Bounds from concavity in the t–J model on the square bilayer at n = 1/2

Spin-½ electrons move on an infinite two-dimensional lattice with sites A and B in each cell, and the operators c are projected so that no site is doubly occupied. Each cell's bonds, with the far end's cell offset in brackets, are of two types:
  α: A–A(1,0), B–B(1,0), A–A(0,1), B–B(0,1), with t = 1, J = 0.2
  β (between the layers): A–B, with t = 1.5, J = 0.45
Each site has five bonds.

  H = Σ_bonds [−t T_ij + J(S_i·S_j − (1/4) n_i n_j)],

with T_ij = Σ_σ (c†_iσ c_jσ + h.c.), n_i = n_i↑ + n_i↓ and S_i the spin at i. There are n = 1/2 electrons per site, or 1 per cell, and e is the ground-state energy per site. Let x = 1.5 be the hopping on the β bonds. What do energy bounds at other values of x prove about w = ⟨∂H/∂x⟩ per site, in any ground state at x = 1.5?

Bounds on e and w are rounded outwards (lower ones down, upper ones up). Gaps come from the printed numbers.

Here w = −0.5⟨T_ij on β bonds⟩, averaged over equivalent terms. The ground state at x = 1.5 is a trial state at any other x, so e(x) ≤ e(1.5) + (x − 1.5)w. A lower bound at a larger x therefore limits w from below, and one at a smaller x from above.

Lower bounds come from Anderson's argument. In a symmetry-averaged state equivalent terms have equal means, so one cell of H − μ Σ n_i has the same mean as any cluster operator h with the same total coefficient for each type of term. That mean is at least the lowest level of h over all particle numbers. All sites are equivalent. The coefficients are optimized on the sites A00 A01 B01 A02 A11, and then on A01 B01 A10 B10 A11 B11 A12 B12 A21 B21, in 3 s a point. Sites are named by position, so B10 is site B of cell (1,0). Upper bounds are from mean-field states or strips in matrix-product states of bond dimension up to 64. The gap between the two is given relative to the energy that the upper bound gains over uncorrelated sites, filled at random.

At x = 1.5, with sites numbered from 1 as listed, the coefficients on five sites, at μ = 0.5, round to
  h = −4(T_12 + T_24 + T_25)/3 − 1.5 T_23 + 0.8(S_1·S_2 + S_2·S_4 + S_2·S_5)/3 + 0.45 S_2·S_3 − 0.2(n_1 n_2 + n_2 n_4 + n_2 n_5)/3 − 0.1125 n_2 n_3 − 0.76(n_1 + n_4 + n_5)/3 + 0.08 n_2 − 0.32 n_3.
With 0, 1, 2, … electrons the lowest levels are about 0.00, −2.86, −3.895, −3.894, −3.892, −1.79. The proved minimum gives e ≥ [−3.8954 + 0.5]/2 ≥ −1.698.

At x = 3, the coefficients on five sites, at μ = 0.5, round to
  h = −4(T_12 + T_24 + T_25)/3 − 3 T_23 + 0.8(S_1·S_2 + S_2·S_4 + S_2·S_5)/3 + 0.45 S_2·S_3 − 0.2(n_1 n_2 + n_2 n_4 + n_2 n_5)/3 − 0.1125 n_2 n_3 − 0.68(n_1 + n_4 + n_5)/3 + 0.04 n_2 − 0.36 n_3.
The levels are about 0.00, −3.93, −4.950, −4.950, −4.88, −1.79. The proved minimum gives e ≥ [−4.9500 + 0.5]/2 = −2.225.

The table's other lower bounds, including all those on 10 sites, come from separate certificates that are not shown. Unless stated otherwise, what follows uses the better lower bound in each row.
x | lower bound, 5 sites | lower bound, 10 sites | upper bound | uncorrelated sites | gap
0 | −1.416 | −1.242 | – | – | –
0.375 | −1.438 | −1.257 | – | – | –
0.75 | −1.498 | −1.287 | −0.875 | −0.039 | 49%
1.125 | −1.588 | −1.324 | – | – | –
1.5 | −1.698 | −1.385 | −1.079 | −0.039 | 29%
2.25 | −1.950 | −1.581 | – | – | –
3 | −2.225 | −1.866 | −1.706 | −0.039 | 9.6%
4.5 | −2.830 | −2.512 | – | – | –
6 | −3.483 | −3.205 | – | – | –

The chords from x = 1.5 are:
  to 0: w ≤ (−1.079 + 1.242)/1.5 ≤ 0.109
  to 0.375: w ≤ (−1.079 + 1.257)/1.125 ≤ 0.159
  to 0.75: w ≤ (−1.079 + 1.287)/0.75 ≤ 0.278
  to 1.125: w ≤ (−1.079 + 1.324)/0.375 ≤ 0.654
  to 2.25: w ≥ (−1.581 + 1.079)/0.75 ≥ −0.670
  to 3: w ≥ (−1.866 + 1.079)/1.5 ≥ −0.525
  to 4.5: w ≥ (−2.512 + 1.079)/3 ≥ −0.478
  to 6: w ≥ (−3.205 + 1.079)/4.5 ≥ −0.473
So −0.473 ≤ w ≤ 0.109, from x = 6 and 0. The trial state has −0.360 (uncertified). With five sites the range is −0.535 to 0.225. The short chord to 2.25 is not the best, and over so small a step the gap 0.306 amounts to 0.41 in w.

At x = 0.75 the best chords go to 4.5 and 0: w ≥ (−2.512 + 0.875)/3.75 ≥ −0.437 and w ≤ (−0.875 + 1.242)/0.75 ≤ 0.490, against −0.118 in the trial state.
At x = 3 the best chords go to 6 and 1.5: w ≥ (−3.205 + 1.706)/3 ≥ −0.500 and w ≤ (−1.706 + 1.385)/1.5 ≤ −0.214, against −0.454 in the trial state.
These two ranges overlap, so they do not prove that w changes at all. Concavity also fills in the table: e(1.875) is at least the average of −1.385 and −1.581, so at least −1.483, and at most −1.079 + 0.375 × (0.109) ≤ −1.038.